A donor in a prolate valley and a magnetic field

The masses along x, y and z are 1, 1 and 10. In effective atomic units H = ½(p_x + A_x)² + ½(p_y + A_y)² + 0.05p_z² − 1/r, with A = 0.25(−y, x, 0) for a field B = 0.5. Enclose E, the second level with L_z = m = 0 and odd parity under z → −z, in the 3D continuum.

Bounds are rounded outwards (lower ones down, upper ones up). Gaps and percentages come from the printed numbers.

Without the attraction the spectrum starts at E₀ = 0.25, the lowest Landau level.

Lowering every inverse mass to 0.1 and dropping the harmonic term leaves a Coulomb level with n = 3, so E ≥ −1/(2·0.1·3²) ≥ −0.5556.

To prove E ≥ ε, show that H − ε has at most one negative eigenvalue. For a share t of the kinetic energy, write H − ε = [t(p² + λ²)/2 − 1/r] + W. The bracket is diagonal in the Sturmians, which are Coulomb functions with the common exponent λ and ⟨1/r⟩ = 1. Its entries are tλn − 1, with n = radial nodes + ℓ + 1, so only the first few are negative. W is a sum of squares ‖Xψ‖². Projecting each Xψ on a few Sturmians can only lower it, and leaves a finite matrix (Bazley–Fox).

Take t = 0.1, λ = 2.8 and ε = −0.1671, so that W = 0.45|p_x − ip_y − 0.25i(x − iy)|² + 0.003125(x² + y²) + 0.0001 in this sector, where |X|² means X†X. Drop the last term, which is positive. Let c₁ to c₈ be ψ's coefficients on (nℓ) = 2p, 3p, 4p, 4f, 5p, 5f, 6p, 6f. The bracket is nonnegative on all others, and on these it gives
  −0.44c₁² − 0.16c₂² + 0.12c₃² + 0.12c₄² + 0.4c₅² + 0.4c₆² + 0.68c₇² + 0.68c₈².
Projected on n ≤ 4, the term in |p_x − ip_y − 0.25i(x − iy)|² adds
  0.80697(c₁ + 0.53140c₂ − 0.33567c₃ + 1.1120c₄ − 0.24617c₅ + 0.42872c₆ + 0.016832c₇ − 0.026991c₈)²
  + 0.64180(c₂ + 0.30684c₃ − 0.18997c₄ − 0.72392c₅ + 1.2772c₆ + 0.045159c₇ − 0.072415c₈)².
The term in x² + y² adds
  8.5414e-4(c₁ − (3/2)c₂ + (3√10/10)c₃ − (2√10/5)c₄ − (√5/10)c₅ + (√5/5)c₆)²
  + 0.0014947(c₂ − (3√10/5)c₃ + (8√10/35)c₄ + (3√5/5)c₅ − (22√5/35)c₆ − (2√35/35)c₇ + (6√10/35)c₈)².
The sum has the diagonal 0.368, 0.713, 0.278, 1.14, 0.788, 1.60, 0.682, 0.684. Eliminating c₈ down to c₁ gives the pivots 0.684, 0.682, 1.59, 0.497, 1.11, 0.146, 0.0043, −0.805. With only one negative pivot, E ≥ −0.1671.

Now every square is projected on n ≤ N + 1 and ℓ ≤ max ℓ + 1. The upper bound is Rayleigh–Ritz's on n ≤ N, with its own λ, and both are checked in interval arithmetic.
N | max ℓ | functions | λ | t | lower | upper | gap/binding | seconds, given λ
3 | 2 | 2 | 2.8 | 0.099 | −0.164 | 0.14 | 0.94 | 0.1
4 | 3 | 4 | 2.7 | 0.098 | −0.136 | −0.021 | 0.36 | 0.1
6 | 5 | 9 | 3 | 0.07 | −0.086 | −0.054 | 0.099 | 0.1
8 | 7 | 16 | 4 | 0.039 | −0.0762 | −0.0691 | 0.022 | 0.1
11 | 10 | 30 | 4 | 0.039 | −0.07399 | −0.07267 | 0.0041 | 0.1
15 | 14 | 56 | 5 | 0.025 | −0.073641 | −0.073569 | 2.2e-4 | 0.1
21 | 18 | 108 | 6 | 0.017 | −0.0736181 | −0.0736154 | 8.3e-6 | 0.1
29 | 22 | 198 | 8 | 0.01 | −0.07361724 | −0.07361707 | 5.3e-7 | 0.2
The binding energy obeys 0.32361707 ≤ E₀ − E ≤ 0.32361724, and relative gaps use its lower end. The earlier lower bounds fall short of the best upper one by 149% (heaviest mass) and 29% (the worked projection).

At N = 15 and ε = −0.073641, W = 0.4875|p_x − ip_y − 0.25i(x − iy)|² + 0.00078125(x² + y²) + 0.0375p_z² + 0.004891. Without the term in |p_x − ip_y − 0.25i(x − iy)|², the bound is −0.72; without x² + y², the bound is −0.0760; without p_z², the bound is −0.32.

Keeping only the lowest angular momenta, at N = 15 and the same λ, with t searched afresh:
max ℓ | its weight in ψ at N = 29 (uncertified) | lower | upper
1 | 0.7922 | −0.23 | 0.11
3 | 0.1427 | −0.117 | −0.028
5 | 0.0509 | −0.0817 | −0.059
7 | 0.0116 | −0.0752 | −0.0699
9 | 0.0022 | −0.07392 | −0.07277

The best Ritz function's moments (uncertified) are ⟨1/r⟩ ≈ 0.508, ⟨x² + y²⟩ ≈ 2.88, ⟨z²⟩ ≈ 3.94, ⟨p_x² + p_y²⟩ ≈ 0.400 and ⟨p_z²⟩ ≈ 2.87.

Other levels, bounded the same way:
sector | level | lower | upper | level − E ≥ | ≤
m = 0, even in z | 1 | −0.89480 | −0.89478 | −0.82119 | −0.82116
m = −1, even in z | 1 | −0.19484 | −0.19478 | −0.12123 | −0.12116
m = −1, odd in z | 1 | −0.08187 | −0.08186 | −0.00826 | −0.00824
m = 0, odd in z | 1 | −0.32968 | −0.32966 | −0.25607 | −0.25604

Varying B:
B | E₀ | binding at least | at most
0.15 | 0.075 | 0.25676 | 0.25678
0.35 | 0.175 | 0.30023 | 0.30025
0.5 | 0.25 | 0.32361 | 0.32362
0.7 | 0.35 | 0.34845 | 0.34846